BeHe₃⁹⁺ as an irregular cluster: a two-sided bound from Temple's inequality, with the next level bounded by Sturmians

An electron moves around these fixed nuclei, with positions (x, y, z) in bohr:
  1: charge 4 at (−0.01, −0.01, 0.03)
  2: charge 2 at (0.13, 0.25, −0.08)
  3: charge 2 at (−0.35, 0, −0.1)
  4: charge 2 at (0.27, −0.12, −0.1)
E is the ground-state energy. In atomic units, without the constant repulsion between the nuclei, H = −∇²/2 + V, where V is the sum over the nuclei of −(charge)/(distance from the nucleus). Write Δ for ∇².
A variational calculation with many Gaussians gives E ≈ −24.603 (computed). It guides the search, but the proof does not rely on it. The task is to bound E from both sides, without a basis set. Proved bounds are rounded outwards at each step, and the window comes from the printed bounds.

Let E₁ be the next level. On these states (H − E)(H − E₁) ≥ 0, as no level lies between. For a trial state with mean ⟨H⟩ < E₁ and variance σ² = ⟨H²⟩ − ⟨H⟩², that gives
  ⟨H⟩ − σ²/(E₁ − ⟨H⟩) ≤ E ≤ ⟨H⟩ (Temple's inequality).
E₁ may be replaced by a proved lower bound that is still above ⟨H⟩, but not by a variational estimate, which is too high. So first bound E₁ from below.

Let T = (k² − ∇²)/2. By the Birman–Schwinger principle, H has as many levels below −k²/2 as −kT⁻¹V has eigenvalues above k. For one nucleus of charge Z, that operator's eigenvalues are Z/n, and its eigenfunctions are the Sturmians of shell n, which are hydrogen-like orbitals that all have the exponent k. Keep the shells n ≤ N on each nucleus, and raise its other eigenvalues to Z/(N + 1). In the inner product ⟨f|T|g⟩, that gives
  −kT⁻¹V ≤ C + F,
where the number C is the sum of Z/(N + 1) over the nuclei, and F is the sum of Z(1/n − 1/(N + 1)) times the projection on each shell that is kept. F has finite rank, so its eigenvalues are those of a small matrix of the Sturmians' overlaps. These are polynomials times exponentials, such as (1 + kR) exp(−kR) for two 1s Sturmians a distance R apart. If C plus F's second largest eigenvalue on these states is at most k, then E₁ ≥ −k²/2. Here are the smallest such k, rounded up, as shells are added:
  N | size of the matrix | C | k | F's two largest eigenvalues | −k²/2, rounded down
  1 | 4 | 5.000 | 5.92 | 2.758, 0.918 | −17.6
  2 | 20 | 3.333 | 5.18 | 4.430, 1.844 | −13.5
  3 | 56 | 2.500 | 5.07 | 5.271, 2.570 | −12.9
At k = 5.07, the condition was verified in interval arithmetic, which proves E₁ ≥ −12.9.

Terms that are alike share a coefficient, and are written as sums:
  Σ is over all the nuclei
  Σ_A is over nucleus 1
  Σ_D is over nucleus 4
  Σ_K is over the pair (1, 2), 0.32 apart
  Σ_L is over the pair (1, 3), 0.36 apart
  Σ_M is over the pair (1, 4), 0.33 apart
  Σ_N is over the pair (2, 4), 0.40 apart
Inside a sum, a is the electron's distance from the first nucleus and b from the second. So |∇a| = 1 and Δa = 2/a, and c = ∇a·∇b is the cosine of the angle between the directions to the two nuclei. Also r² = x² + y² + z².

Now take ψ = P, with P a combination of Slater-like functions, so that Hψ = VP − ΔP/2. The variance is the mean square of Hψ/ψ − ⟨H⟩, the deviation of the local energy. The tables of regions show where that is large, but do not steer the search. Each round scans a fixed list of functions, with exponents and constants sized from the variational calculation, skipping any that are nearly combinations of those in use. Of the candidates that do not raise ⟨H⟩ too far, it keeps the one that gives the least σ². The others shown are sampled afterwards, favouring a low σ² or ⟨H⟩ but leaving out near-ties with the one kept. These rounds are only computed, and the last state is then treated rigorously.

Using the computed E, draw an exponent at random near 0.9√(−2E), and round it. Start with equal orbitals on all the nuclei, P = Σ(exp(−6.7a)).
Then ⟨H⟩ ≈ −22.0 and σ² ≈ 330. Temple's correction is about 330/9.1 ≈ 36.

Round 1. The variance comes from these regions:
  region | probability | share of σ² | mean deviation there
  within 0.1 of nucleus 1 | 4% | 2% | −3
  within 0.1 of nucleus 2 | 3% | 25% | 33
  within 0.1 of nucleus 3 | 3% | 31% | 44
  within 0.1 of nucleus 4 | 3% | 27% | 35
  in between | 85% | 15% | −4
  over 0.5 from every nucleus | 2% | under 0.5% | −3.7
Some of the candidates have these Laplacians:
  f = Σ_K((a + b) exp(−3.35a − 3.35b)), Δf = Σ_K((2/a − 6.7(a + b)/a + 2/b − 6.7(a + b)/b − 13.4(1 + c) + 22.445(1 + c)(a + b)) exp(−3.35a − 3.35b)).
  f = Σ_D(a exp(−6.7a)), Δf = Σ_D((2/a − 26.8 + 44.89a) exp(−6.7a)).
  f = Σ_D(a exp(−10a)), Δf = Σ_D((2/a − 40 + 100a) exp(−10a)).
  f = exp(−6.7√(0.2 + r²)), Δf = (44.89r²/(0.2 + r²) + 6.7r²/((0.2 + r²)√(0.2 + r²)) − 20.1/√(0.2 + r²)) exp(−6.7√(0.2 + r²)).
  f = Σ_M(exp(−5.36a − 1.34b)), Δf = Σ_M((−10.72/a − 2.68/b + 1.7956(17 + 8c)) exp(−5.36a − 1.34b)).
  f = Σ_K((a² − b²) exp(−20a)), Δf = Σ_K((−120a + 40b²/a + 400a² − 400b² + 80bc) exp(−20a)).
With the coefficients that minimize σ² for each of the 90 candidates, the results include:
  function | its coefficient | ⟨H⟩ | σ²
  Σ_K((a + b) exp(−3.35a − 3.35b)) | 15 | −22.97 | 52.5
  Σ_D(a exp(−6.7a)) | 8.0 | −22.08 | 119
  Σ_D(a exp(−10a)) | 7.2 | −21.93 | 212
  exp(−6.7√(0.2 + r²)) | 38 | −23.83 | 47.1
  Σ_M(exp(−5.36a − 1.34b)) | 10 | −23.99 | 59.5
  Σ_K((a² − b²) exp(−20a)) | 0.96 | −22.01 | 323
Keep exp(−6.7√(0.2 + r²)). Rounded, P = Σ(exp(−6.7a)) + 40 exp(−6.7√(0.2 + r²)).
Then ⟨H⟩ ≈ −23.8 and σ² ≈ 47. Temple's correction is about 47/11 ≈ 4.3.

Round 2. The variance comes from these regions:
  region | probability | share of σ² | mean deviation there
  within 0.1 of nucleus 1 | 3% | 66% | −24
  within 0.1 of nucleus 2 | 2% | 3% | 4
  within 0.1 of nucleus 3 | 1% | 7% | 11
  within 0.1 of nucleus 4 | 1% | 4% | 5
  in between | 88% | 19% | 0.5
  over 0.5 from every nucleus | 5% | 1% | 2.4
Some of the candidates have these Laplacians:
  f = Σ_A(a² exp(−10a)), Δf = Σ_A((6 − 60a + 100a²) exp(−10a)).
  f = Σ_M(exp(−6.7a)/(0.3 + b)), Δf = Σ_M((−13.4/(a(0.3 + b)) + 44.89/(0.3 + b) − 2/(b(0.3 + b)²) + 13.4c/(0.3 + b)² + 2/(0.3 + b)³) exp(−6.7a)).
  f = Σ_M(exp(−6.7a − 3.35b)), Δf = Σ_M((−13.4/a − 6.7/b + 11.2225(5 + 4c)) exp(−6.7a − 3.35b)).
  f = Σ_K(exp(−6.7a)/(0.3 + b)), Δf = Σ_K((−13.4/(a(0.3 + b)) + 44.89/(0.3 + b) − 2/(b(0.3 + b)²) + 13.4c/(0.3 + b)² + 2/(0.3 + b)³) exp(−6.7a)).
  f = Σ_A(exp(−6.7a)), Δf = Σ_A((44.89 − 13.4/a) exp(−6.7a)).
With the coefficients that minimize σ² for each of the 89 candidates, the results include:
  function | its coefficient | ⟨H⟩ | σ²
  Σ_A(a² exp(−10a)) | −140 | −24.14 | 28.0
  Σ_M(exp(−6.7a)/(0.3 + b)) | 2.9 | −24.42 | 6.97
  Σ_M(exp(−5.36a − 1.34b)) | 8.3 | −24.44 | 5.48
  Σ_M(exp(−6.7a − 3.35b)) | 10 | −24.34 | 13.5
  Σ_K(exp(−6.7a)/(0.3 + b)) | 2.9 | −24.46 | 5.80
  Σ_A(exp(−6.7a)) | 4.2 | −24.38 | 6.86
Keep Σ_M(exp(−5.36a − 1.34b)). Rounded, P = Σ(exp(−6.7a)) + 40 exp(−6.7√(0.2 + r²)) + 8 Σ_M(exp(−5.36a − 1.34b)).
Then ⟨H⟩ ≈ −24.44 and σ² ≈ 5.5. Temple's correction is about 5.5/12 ≈ 0.46.

Round 3. The variance comes from these regions:
  region | probability | share of σ² | mean deviation there
  within 0.1 of nucleus 1 | 6% | 9% | −1.3
  within 0.1 of nucleus 2 | 1% | 8% | −6
  within 0.1 of nucleus 3 | 1% | 7% | 1
  within 0.1 of nucleus 4 | 1% | 3% | 1.5
  in between | 87% | 70% | 0.1
  over 0.5 from every nucleus | 4% | 3% | 1.8
Some of the candidates have these Laplacians:
  f = Σ_N(exp(−10a − 10b)), Δf = Σ_N((−20/a − 20/b + 200 + 200c) exp(−10a − 10b)).
  f = Σ_K(exp(−3.35a − 3.35b)), Δf = Σ_K((−6.7/a − 6.7/b + 22.445(1 + c)) exp(−3.35a − 3.35b)).
  f = Σ_M((b − a) exp(−6.7b)), Δf = Σ_M((−2/a + 2/b − 13.4(b − a)/b + 13.4(c − 1) + 44.89(b − a)) exp(−6.7b)).
With the coefficients that minimize σ² for each of the 88 candidates, the results include:
  function | its coefficient | ⟨H⟩ | σ²
  Σ_K(exp(−6.7a)/(0.3 + b)) | 1.5 | −24.49 | 3.54
  Σ_N(exp(−10a − 10b)) | 4.3 | −24.44 | 5.35
  Σ_K(exp(−3.35a − 3.35b)) | 3.9 | −24.53 | 3.02
  Σ_M((b − a) exp(−6.7b)) | 0.34 | −24.44 | 5.40
Keep Σ_K(exp(−3.35a − 3.35b)). Rounded, P = Σ(exp(−6.7a)) + 40 exp(−6.7√(0.2 + r²)) + 9.5 Σ_M(exp(−5.36a − 1.34b)) + 4 Σ_K(exp(−3.35a − 3.35b)).
Then ⟨H⟩ ≈ −24.53 and σ² ≈ 3.1. Temple's correction is about 3.1/12 ≈ 0.26.

Round 4. The variance comes from these regions:
  region | probability | share of σ² | mean deviation there
  within 0.1 of nucleus 1 | 6% | 13% | −0.3
  within 0.1 of nucleus 2 | 2% | 8% | 1.5
  within 0.1 of nucleus 3 | 1% | 6% | −2
  within 0.1 of nucleus 4 | 1% | 1% | −1.4
  in between | 87% | 70% | within ±0.05
  over 0.5 from every nucleus | 3% | 2% | 1.4
Some of the candidates have these Laplacians:
  f = x exp(−6.7√(0.05 + r²))/(0.05 + r²), Δf = (−33.5x/((0.05 + r²)√(0.05 + r²)) − 10x/(0.05 + r²)² + 44.89r²x/(0.05 + r²)² + 33.5r²x/((0.05 + r²)²√(0.05 + r²)) + 8r²x/(0.05 + r²)³) exp(−6.7√(0.05 + r²)).
  f = Σ_N((a + b)² exp(−3.35a − 3.35b)), Δf = Σ_N((4(a + b)/a − 6.7(a + b)²/a + 4(a + b)/b − 6.7(a + b)²/b + 4(1 + c) − 26.8(1 + c)(a + b) + 22.445(1 + c)(a + b)²) exp(−3.35a − 3.35b)).
  f = Σ_M((a² − b²) exp(−10a)), Δf = Σ_M((−60a + 20b²/a + 100a² − 100b² + 40bc) exp(−10a)).
  f = Σ_L(b² exp(−6.7a)), Δf = Σ_L((6 − 13.4b²/a + 44.89b² − 26.8bc) exp(−6.7a)).
  f = Σ_A(a exp(−6.7a)), Δf = Σ_A((2/a − 26.8 + 44.89a) exp(−6.7a)).
  f = Σ_L(exp(−5.36a − 1.34b)), Δf = Σ_L((−10.72/a − 2.68/b + 1.7956(17 + 8c)) exp(−5.36a − 1.34b)).
With the coefficients that minimize σ² for each of the 87 candidates, the results include:
  function | its coefficient | ⟨H⟩ | σ²
  x exp(−6.7√(0.05 + r²))/(0.05 + r²) | −0.89 | −24.550 | 2.04
  Σ_N((a + b)² exp(−3.35a − 3.35b)) | −1.1 | −24.529 | 2.98
  Σ_M((a² − b²) exp(−10a)) | −5.1 | −24.532 | 2.45
  Σ_L(b² exp(−6.7a)) | −8.2 | −24.570 | 1.88
  Σ_A(a exp(−6.7a)) | −2.2 | −24.528 | 2.98
  Σ_L(exp(−5.36a − 1.34b)) | 4.2 | −24.553 | 1.67
Keep Σ_L(exp(−5.36a − 1.34b)). Rounded, P = Σ(exp(−6.7a)) + 43 exp(−6.7√(0.2 + r²)) + 6 Σ_M(exp(−5.36a − 1.34b)) + 4 Σ_K(exp(−3.35a − 3.35b)) + 4.2 Σ_L(exp(−5.36a − 1.34b)).
Then ⟨H⟩ ≈ −24.55 and σ² ≈ 1.7. Temple's correction is about 1.7/12 ≈ 0.14.

Round 5. The variance comes from these regions:
  region | probability | share of σ² | mean deviation there
  within 0.1 of nucleus 1 | 6% | 3% | −0.5
  within 0.1 of nucleus 2 | 2% | 10% | 0.9
  within 0.1 of nucleus 3 | 1% | 5% | −0.7
  within 0.1 of nucleus 4 | 1% | 11% | −3.8
  in between | 87% | 66% | within ±0.05
  over 0.5 from every nucleus | 3% | 5% | 1.5
Some of the candidates have these Laplacians:
  f = Σ_N(exp(−6.7a)/(1 + b)), Δf = Σ_N((−13.4/(a(1 + b)) + 44.89/(1 + b) − 2/(b(1 + b)²) + 13.4c/(1 + b)² + 2/(1 + b)³) exp(−6.7a)).
  f = Σ_M(exp(−3.35a − 3.35b)), Δf = Σ_M((−6.7/a − 6.7/b + 22.445(1 + c)) exp(−3.35a − 3.35b)).
  f = Σ_K(exp(−3.35a − 6.7b)), Δf = Σ_K((−6.7/a − 13.4/b + 11.2225(5 + 4c)) exp(−3.35a − 6.7b)).
  f = Σ_N(exp(−6.7b)/(0.3 + a)), Δf = Σ_N((−13.4/(b(0.3 + a)) + 44.89/(0.3 + a) − 2/(a(0.3 + a)²) + 13.4c/(0.3 + a)² + 2/(0.3 + a)³) exp(−6.7b)).
With the coefficients that minimize σ² for each of the 86 candidates, the results include:
  function | its coefficient | ⟨H⟩ | σ²
  Σ_N(exp(−6.7a)/(1 + b)) | −0.63 | −24.559 | 1.47
  Σ_M(exp(−3.35a − 3.35b)) | 5.6 | −24.579 | 0.827
  Σ_K(exp(−3.35a − 6.7b)) | −2.0 | −24.564 | 1.38
  Σ_N(exp(−6.7b)/(0.3 + a)) | 0.47 | −24.565 | 1.23
Keep Σ_M(exp(−3.35a − 3.35b)). Rounded, P = Σ(exp(−6.7a)) + 46 exp(−6.7√(0.2 + r²)) + 4 Σ_M(exp(−5.36a − 1.34b)) + 8 Σ_K(exp(−3.35a − 3.35b)) + 9.9 Σ_L(exp(−5.36a − 1.34b)) + 6 Σ_M(exp(−3.35a − 3.35b)).
Then ⟨H⟩ ≈ −24.580 and σ² ≈ 0.85. Temple's correction is about 0.85/12 ≈ 0.071.
One more round still finds a gain, but only five rounds were planned, so stop here.

For the last state kept, integration with interval arithmetic on boxes, with separate bounds at the nuclei and far away, gives −24.5852 ≤ ⟨H⟩ ≤ −24.5739 and σ² ≤ 0.860. Temple's correction is at most 0.860/11.6 ≤ 0.0742, which proves −24.6594 ≤ E ≤ −24.5739, a window of 0.086.